Pair creation of bosons on an open chain of five sites

The a are boson annihilation operators. Enclose the lowest eigenvalue E₀ of
  (a) H = 11a₁†a₁ + 11a₂†a₂ + 11a₃†a₃ + 11a₄†a₄ + 11a₅†a₅ + (4a₁a₂ + 4a₂a₃ + 4a₃a₄ + 4a₄a₅ + h.c.)
  (b) H = 11a₁†a₁ + 13a₂†a₂ + 13a₃†a₃ + 13a₄†a₄ + 11a₅†a₅ + (4a₁a₂ + 4a₂a₃ + 4a₃a₄ + 4a₄a₅ + h.c.)
  (c) H = 6a₁†a₁ + 6a₂†a₂ + 6a₃†a₃ + 6a₄†a₄ + 6a₅†a₅ + (a₁a₂ + a₂a₃ + a₃a₄ + a₄a₅ + h.c.)
  (d) H = 13a₁†a₁ + 13a₂†a₂ + 13a₃†a₃ + 13a₄†a₄ + 13a₅†a₅ + (4a₁a₂ + 4a₂a₃ + 4a₃a₄ + 4a₄a₅ + h.c.)

Bounds are rounded outwards (lower ones down, upper ones up). Percentages come from the rounded numbers as printed.

(a) Write |A|² for A†A, and share each pair term between the squares of its two sites:
  |5a₁ + a₂†|² = 1 + 25a₁†a₁ + a₂†a₂ + (5a₁a₂ + h.c.)
  |2a₁† + 9a₂ + 2a₃†|² = 8 + 4a₁†a₁ + 81a₂†a₂ + 4a₃†a₃ + (18a₁a₂ + 4a₃†a₁ + 18a₂a₃ + h.c.)
  |2a₂† + 9a₃ + 2a₄†|² = 8 + 4a₂†a₂ + 81a₃†a₃ + 4a₄†a₄ + (18a₂a₃ + 4a₄†a₂ + 18a₃a₄ + h.c.)
  |2a₃† + 9a₄ + 2a₅†|² = 8 + 4a₃†a₃ + 81a₄†a₄ + 4a₅†a₅ + (18a₃a₄ + 4a₅†a₃ + 18a₄a₅ + h.c.)
  |a₄† + 5a₅|² = 1 + a₄†a₄ + 25a₅†a₅ + (5a₄a₅ + h.c.)
Subtracting these from H with weights 2/5, 1/9, 1/9, 1/9, 2/5 leaves R, where
  45R = −156 + 25a₁†a₁ + 52a₂†a₂ + 50a₃†a₃ + 52a₄†a₄ + 25a₅†a₅ − (20a₃†a₁ + 20a₄†a₂ + 20a₅†a₃ + h.c.).
Its quadratic part is diagonally dominant, hence nonnegative, so E₀ ≥ −52/15 ≥ −3.4667.

For an upper bound, take (6 − a₁†a₂† − a₂†a₃† − a₃†a₄† − a₄†a₅†)|0⟩. With amplitudes v₀ and vᵢⱼ, pair couplings g and frequencies ω, the energy is 2v₀Σ gᵢⱼvᵢⱼ + Σ (ωᵢ + ωⱼ)vᵢⱼ² over the squared norm. So ⟨H⟩ = [12·(−16) + 22 + 22 + 22 + 22]/40 = −13/5 = −2.6.

Hence −3.4667 ≤ E₀ ≤ −2.6, a gap of 33% of the trial energy's depth below the vacuum (at 0). Numerically (uncertified) E₀ ≈ −3.2090, so the upper bound has 70% of the slack.

(b) Take
  |5a₁ + a₂†|² = 1 + 25a₁†a₁ + a₂†a₂ + (5a₁a₂ + h.c.)
  |2a₁† + 11a₂ + 2a₃†|² = 8 + 4a₁†a₁ + 121a₂†a₂ + 4a₃†a₃ + (22a₁a₂ + 4a₃†a₁ + 22a₂a₃ + h.c.)
  |2a₂† + 11a₃ + 2a₄†|² = 8 + 4a₂†a₂ + 121a₃†a₃ + 4a₄†a₄ + (22a₂a₃ + 4a₄†a₂ + 22a₃a₄ + h.c.)
  |a₃† + 6a₄ + a₅†|² = 2 + a₃†a₃ + 36a₄†a₄ + a₅†a₅ + (6a₃a₄ + a₅†a₃ + 6a₄a₅ + h.c.)
  |a₄† + 5a₅|² = 1 + a₄†a₄ + 25a₅†a₅ + (5a₄a₅ + h.c.)
Subtracting these from H with weights 2/5, 1/11, 1/11, 1/3, 2/5 leaves R, where
  165R = −482 + 105a₁†a₁ + 204a₂†a₂ + 215a₃†a₃ + 39a₄†a₄ + 110a₅†a₅ − (60a₃†a₁ + 60a₄†a₂ + 55a₅†a₃ + h.c.).
The quadratic part of 165R is (55/2)|−a₃ + 2a₅|² + (15/7)|7a₁ − 4a₃|² + (2145/14)|a₃|² + (3/13)|−20a₂ + 13a₄|² + (1452/13)|a₂|², so E₀ ≥ −482/165 ≥ −2.9213.

For an upper bound, take (7 − a₁†a₂† − a₂†a₃† − a₃†a₄† − a₄†a₅†)|0⟩. So ⟨H⟩ = [14·(−16) + 24 + 26 + 26 + 24]/53 = −124/53 ≤ −2.3396.

Hence −2.9213 ≤ E₀ ≤ −2.3396, a gap of 25% of the trial energy's depth below the vacuum (at 0). Numerically E₀ ≈ −2.7528, so the upper bound has 71% of the slack.

(c) Take
  |10a₁ + a₂†|² = 1 + 100a₁†a₁ + a₂†a₂ + (10a₁a₂ + h.c.)
  |a₁† + 10a₂ + a₃†|² = 2 + a₁†a₁ + 100a₂†a₂ + a₃†a₃ + (10a₁a₂ + a₃†a₁ + 10a₂a₃ + h.c.)
  |a₂† + 10a₃ + a₄†|² = 2 + a₂†a₂ + 100a₃†a₃ + a₄†a₄ + (10a₂a₃ + a₄†a₂ + 10a₃a₄ + h.c.)
  |a₃† + 10a₄ + a₅†|² = 2 + a₃†a₃ + 100a₄†a₄ + a₅†a₅ + (10a₃a₄ + a₅†a₃ + 10a₄a₅ + h.c.)
  |a₄† + 10a₅|² = 1 + a₄†a₄ + 100a₅†a₅ + (10a₄a₅ + h.c.)
Subtracting these from H with weights 1/20, 1/20, 1/20, 1/20, 1/20 leaves R, where
  20R = −8 + 19a₁†a₁ + 18a₂†a₂ + 18a₃†a₃ + 18a₄†a₄ + 19a₅†a₅ − (a₃†a₁ + a₄†a₂ + a₅†a₃ + h.c.).
Its quadratic part is diagonally dominant, hence nonnegative, so E₀ ≥ −2/5 = −0.4.

For an upper bound, take (12 − a₁†a₂† − a₂†a₃† − a₃†a₄† − a₄†a₅†)|0⟩. So ⟨H⟩ = [24·(−4) + 12 + 12 + 12 + 12]/148 = −12/37 ≤ −0.3243.

Hence −0.4 ≤ E₀ ≤ −0.3243, a gap of 23% of the trial energy's depth below the vacuum (at 0). Numerically E₀ ≈ −0.3394, so the lower bound has 80% of the slack.

(d) Take
  |6a₁ + a₂†|² = 1 + 36a₁†a₁ + a₂†a₂ + (6a₁a₂ + h.c.)
  |a₁† + 6a₂ + a₃†|² = 2 + a₁†a₁ + 36a₂†a₂ + a₃†a₃ + (6a₁a₂ + a₃†a₁ + 6a₂a₃ + h.c.)
  |a₂† + 6a₃ + a₄†|² = 2 + a₂†a₂ + 36a₃†a₃ + a₄†a₄ + (6a₂a₃ + a₄†a₂ + 6a₃a₄ + h.c.)
  |a₃† + 6a₄ + a₅†|² = 2 + a₃†a₃ + 36a₄†a₄ + a₅†a₅ + (6a₃a₄ + a₅†a₃ + 6a₄a₅ + h.c.)
  |a₄† + 6a₅|² = 1 + a₄†a₄ + 36a₅†a₅ + (6a₄a₅ + h.c.)
Subtracting these from H with weights 1/3, 1/3, 1/3, 1/3, 1/3 leaves R, where
  3R = −8 + 2a₁†a₁ + a₂†a₂ + a₃†a₃ + a₄†a₄ + 2a₅†a₅ − (a₃†a₁ + a₄†a₂ + a₅†a₃ + h.c.).
The quadratic part of 3R is |a₂ − a₄|² + (1/2)|2a₁ − a₃|² + (1/2)|a₃ − 2a₅|², so E₀ ≥ −8/3 ≥ −2.6667.

For an upper bound, take (7 − a₁†a₂† − a₂†a₃† − a₃†a₄† − a₄†a₅†)|0⟩. So ⟨H⟩ = [14·(−16) + 26 + 26 + 26 + 26]/53 = −120/53 ≤ −2.2641.

Hence −2.6667 ≤ E₀ ≤ −2.2641, a gap of 18% of the trial energy's depth below the vacuum (at 0). Numerically E₀ ≈ −2.6307, so the upper bound has 91% of the slack.